The sixth electron miniband of a nonpolar ZnO/MgZnO superlattice with ten layers in 19.3 nm

At zero in-plane momentum, an electron's envelope u(z) has H = −(d/dz) p (d/dz) + V, with p = (38.1/m) meV nm² for a relative mass m. These model layers repeat without end:

layer | material | d (nm) | V (meV) | m
1 | Mg0.3Zn0.7O | 0.8 | 420 | 0.3
2 | ZnO | 3.5 | 0 | 0.24
3 | Mg0.3Zn0.7O | 1 | 420 | 0.3
4 | ZnO | 3 | 0 | 0.24
5 | Mg0.3Zn0.7O | 0.5 | 420 | 0.3
6 | ZnO | 3.5 | 0 | 0.24
7 | Mg0.3Zn0.7O | 0.5 | 420 | 0.3
8 | ZnO | 2.5 | 0 | 0.24
9 | Mg0.3Zn0.7O | 0.5 | 420 | 0.3
10 | ZnO | 3.5 | 0 | 0.24

Enclose miniband 6 for all Bloch vectors, in meV.

All bounds are rounded outwards (lower ones down, upper ones up). Widths, gaps and percentages come from the printed bounds.

A free (Neumann) cut lets u jump, so it can only lower the levels. A hard (Dirichlet) one forces u = 0, and can only raise them. Neither leaves any dependence on the Bloch vector. Cutting all ten interfaces leaves boxes with levels V + p(jπ/d)², from j = 0 if free and j = 1 if hard. Here p ≈ 127.0, 158.75, 127.0, 158.75, 127.0, 158.75, 127.0, 158.75, 127.0, 158.75 and pπ²/d² ≈ 1958, 127.9, 1253, 174.1, 5014, 127.9, 5014, 250.7, 5014, 127.9. Rounded outwards, the free levels start 0, 0, 0, 0, 0, 127, 127 and the hard ones 128, 128, 128, 175, 251, 512, 512.

Cutting through the middles of layers 1, 3, 5, 7 and 9 leaves five wells.

between layers | lowest free levels ≥ | lowest hard levels ≤
1 and 3 | 51.1, 209.0 | 80.3, 322.2, 728.3
3 and 5 | 54.5, 245.5 | 109.4, 439.5
5 and 7 | 38.1, 185.0, 490.9 | 94.0, 376.7
7 and 9 | 55.7, 296.7 | 165.0, 663.0
9 and 1 | 43.2, 194.9 | 88.1, 353.6

Sorted, these put miniband 6 in [185.0, 322.2] and miniband 7 above 194.9, which doesn't separate them.

Each level is certified by a count. A layer's solution with end values u and w gives ⟨H − E⟩ = a(u² + w²) − 2buw, where q = √(|E − V|/p), a = pq cot qd and b = pq/sin qd (hyperbolic if E < V). Adding these forms gives an exact Schur complement, a cyclic matrix in which neighbouring interfaces couple by −b (the last by +b if u is antiperiodic). So the levels below E number Σ ⌊qd/π⌋, over layers with E > V, plus that matrix's negative pivots (Wittrick–Williams).

By Floquet theory the bottom of miniband 6 is the sixth antiperiodic level. At E = 214.9, with p and q unrounded in the later columns:

layer | E − V | q | qd | a | b
1 | −205.1 | 1.2708 | 1.017 | 210.011 | 134.376
2 | 214.9 | 1.1635 | 4.072 | 137.573 | −230.308
3 | −205.1 | 1.2708 | 1.271 | 188.981 | 98.316
4 | 214.9 | 1.1635 | 3.490 | 507.783 | −540.332
5 | −205.1 | 1.2708 | 0.635 | 287.297 | 237.680
6 | 214.9 | 1.1635 | 4.072 | 137.573 | −230.308
7 | −205.1 | 1.2708 | 0.635 | 287.297 | 237.680
8 | 214.9 | 1.1635 | 2.909 | −778.750 | 800.354
9 | −205.1 | 1.2708 | 0.635 | 287.297 | 237.680
10 | 214.9 | 1.1635 | 4.072 | 137.573 | −230.308

From the interface before layer 1, the diagonal is 347.584, 347.584, 326.554, 696.764, 795.080, 424.870, 424.870, −491.453, −491.453, 424.870 and the corner entry −230.308. These rounded entries have pivots 348, 296, 147, 631, 332, 255, 217, −752, 360, 0.78, of the same signs as the exact ones, so the count is 4 + 1 = 5 and the bottom is above 214.9.

The top of miniband 6 is the sixth periodic level. At E = 226.8:

layer | E − V | q | qd | a | b
1 | −193.2 | 1.2334 | 0.987 | 207.209 | 135.643
2 | 226.8 | 1.1953 | 4.183 | 110.911 | −219.786
3 | −193.2 | 1.2334 | 1.233 | 185.690 | 99.722
4 | 226.8 | 1.1953 | 3.586 | 398.691 | −441.541
5 | −193.2 | 1.2334 | 0.617 | 285.412 | 238.587
6 | 226.8 | 1.1953 | 4.183 | 110.911 | −219.786
7 | −193.2 | 1.2334 | 0.617 | 285.412 | 238.587
8 | 226.8 | 1.1953 | 2.988 | −1227.015 | 1241.600
9 | −193.2 | 1.2334 | 0.617 | 285.412 | 238.587
10 | 226.8 | 1.1953 | 4.183 | 110.911 | −219.786

From the interface before layer 1, the diagonal is 318.120, 318.120, 296.601, 584.381, 684.103, 396.323, 396.323, −941.603, −941.603, 396.323 and the corner entry 219.786. These rounded entries have pivots 318, 260, 111, 495, 290, 200, 155, −1309, 236, −0.25, of the same signs as the exact ones, so the count is 4 + 2 = 6 and the top is below 226.8.

Bisecting on the same count gives the levels for each choice of cut:

cut at | bottom ≥ | top ≤ | excess over the last row's width | time
every interface | 127 | 512 | 3157% | –
every barrier | 185.0 | 322.2 | 1061% | 1.1 s
middle of layer 1 only | 214.9 | 232.3 | 47% | 0.2 s on average
middle of layer 2 only | 113 | 233 | 915% | –
middle of layer 3 only | 213.6 | 227.5 | 18% | –
middle of layer 4 only | 115 | 233 | 898% | –
middle of layer 5 only | 211.1 | 227.5 | 39% | –
middle of layer 6 only | 118 | 231 | 856% | –
middle of layer 7 only | 208.4 | 230.4 | 86% | –
middle of layer 8 only | 114 | 229 | 873% | –
middle of layer 9 only | 205.8 | 232.8 | 128% | –
middle of layer 10 only | 120 | 228 | 814% | –
no cut | 214.96 | 226.78 | – | 0.1 s

The free cut in layer 9 loses about 9.2 at the bottom. Adding γu² just after it and subtracting γu² just before it changes nothing in the uncut crystal, but makes the bound 212.50 at γ = 39, 214.96 at γ = 77 and 204.75 at γ = 150 meV nm. These γ are chosen from the uncut crystal's edge state, as about half, once and twice its p(du/dz)/u ≈ 77.1 there.

With no cut, the bottom is also at most 214.97 and the top at least 226.77, so the width lies in [11.80, 11.82]. Miniband 5 ends in [113.38, 113.39], so the gap below lies in [101.57, 101.59]. Miniband 7 starts in [233.54, 233.55], so the gap above lies in [6.76, 6.78].